Closed-walk bounds for the Γ-matrix Kitaev model on a modulated diamond lattice, K = (1, 3, 2, 2)

Spins 3/2, each with five anticommuting Hermitian matrices Γ that square to 1, sit on an infinite diamond lattice with a periodic pattern of couplings. Its 3D cell has eight sites (A1 to A4, B, C1, C2, D), and B(0,0,1) is B shifted by (0,0,1) cells. Each cell's 16 bonds form four symmetry classes:
class 1, K₁ = 1: A1–B, A2–B, A3–B, A4–B(0,0,1) (making four-arm stars)
class 2, K₂ = 3: A1–C2(1,0,0), A2–C2, A3–C1(0,1,−1), A4–C1 (making three-site paths)
class 3, K₃ = 2: A1–D, A2–D(−1,1,0), A3–D(0,1,0), A4–D(−1,0,1) (making four-arm stars)
class 4, K₄ = 2: A1–C1, A2–C1(0,1,0), A3–C2(1,0,−1), A4–C2 (making three-site paths)
A site uses a different Γ for each of its bonds in H = Σ K ΓᵢΓⱼ. Bound the ground-state energy per site, e, without assuming a flux sector.

Bounds are rounded outwards (lower ones down, upper ones up). Gaps come from the printed bounds.

Kitaev's mapping turns H into free Majorana fermions with conserved bond signs uᵢⱼ = −uⱼᵢ = ±1. For the best signs, e = −⟨|ε|⟩/2, averaged over the eigenvalues ε of Mᵢⱼ = iKuᵢⱼ. Row sums show |ε| ≤ 10. The moments μₙ = ⟨εⁿ⟩ count closed walks, and odd loops cancel against their reverses. Let w₁, w₂, w₃, w₄ be the mean product of iu around these loops, from −1 (π flux) to 1:
w₁: A1–D–A2(1,−1,0)–C1(1,0,0)–A4(1,0,0)–C2(1,0,0), four hexagons a cell
w₂: A1–B–A2–C2–A4–C1, four hexagons a cell
w₃: A1–B–A3–D(0,1,0)–A2(1,0,0)–C2(1,0,0), four hexagons a cell
w₄: A1–B–A4(0,0,−1)–D(−1,0,0)–A2(0,−1,0)–C1, four hexagons a cell
With ΣK² = 18 at A1, 4 at B, 26 at C1 and 16 at D,
  μ₂ = 18
  μ₄ = 616
  μ₆ = 24798 + 864w₁ + 216w₂ + 216w₃ + 96w₄
  μ₈ = 1077730 + 101376w₁ + 23616w₂ + 20736w₃ + 10496w₄ + 13600v
where −1 ≤ v ≤ 1 averages the 24 further loops a cell that 8 steps can trace.

Cauchy–Schwarz gives e ≥ −√μ₂/2 ≥ −2.1214. An even polynomial that touches t = |ε| from above at 3 and 7 uses more:
  53361 + 9223t² − 137t⁴ + t⁶ − 42000t = (t − 3)²(t − 7)²(121 + 20t + t²) ≥ 0.
Averaging gives 42000⟨|ε|⟩ ≤ 159781 + 864w₁ + 216w₂ + 216w₃ + 96w₄, which is at most 161173, at w₁ = 1, w₂ = 1, w₃ = 1 and w₄ = 1. So e ≥ −161173/84000 > −1.9188.

For a trial sector, take u = 1 along each bond as listed, but −1 on A2–B, A4–D(−1,0,1), A1–C1 and A3–C2(1,0,−1), repeated in every cell. Then w₁ = 1, w₂ = 1, w₃ = 1 and w₄ = 1, and this sector has μ₄ = 616 and μ₆ = 26190. Hölder's inequality gives e ≤ −√(μ₂³/μ₄)/2 ≤ −1.5384, and polynomials under |ε| of degree 8, 12 and 32 give −1.7076, −1.7661 and −1.8317. An uncertified band sum is −1.8412.

Any even polynomial above |ε| on [0, 10] bounds e from below once every loop is given its worst flux. A linear program picks one of each degree, and Sturm's theorem checks it. The last two columns describe the uncertified optimum, and like the gap they use the loop relations.
degree | loop types | e ≥ | with loop relations | relative gap to −1.8317 | touches at t | w₁, w₂, w₃, w₄
2 | 0 | −2.1214 | −2.1214 | 16% | 4.2 | –
4 | 0 | −2.0290 | −2.0290 | 11% | 3.8, 10.0 | –
6 | 4 | −1.9139 | −1.9139 | 4.5% | 2.7, 6.7 | 1, 1, 1, 1
8 | 14 | −1.9039 | −1.8986 | 3.7% | 2.5, 6.4, 10.0 | 1, 1, 1, 1
10 | 62 | −1.8846 | −1.8701 | 2.1% | 1.9, 5.2, 7.5 | 1, 1, 1, 1
12 | 284 | −1.8843 | −1.8653 | 1.8% | 1.8, 5.0, 7.3, 10.0 | 1, 1, 1, 1
The 7294 loop relations at degree 12 are among the linear inequalities that follow when two loops' signs fix that of a third.

The best lower bound is the table's entry for degree 12 with loop relations, from a separate polynomial that isn't printed. So −1.8653 ≤ e ≤ −1.8317. The 0.0336 between the bounds is too wide for this energy argument to fix the sign of w₁, w₂ or w₃. Only w₁, w₂ and w₃ were tested in this way.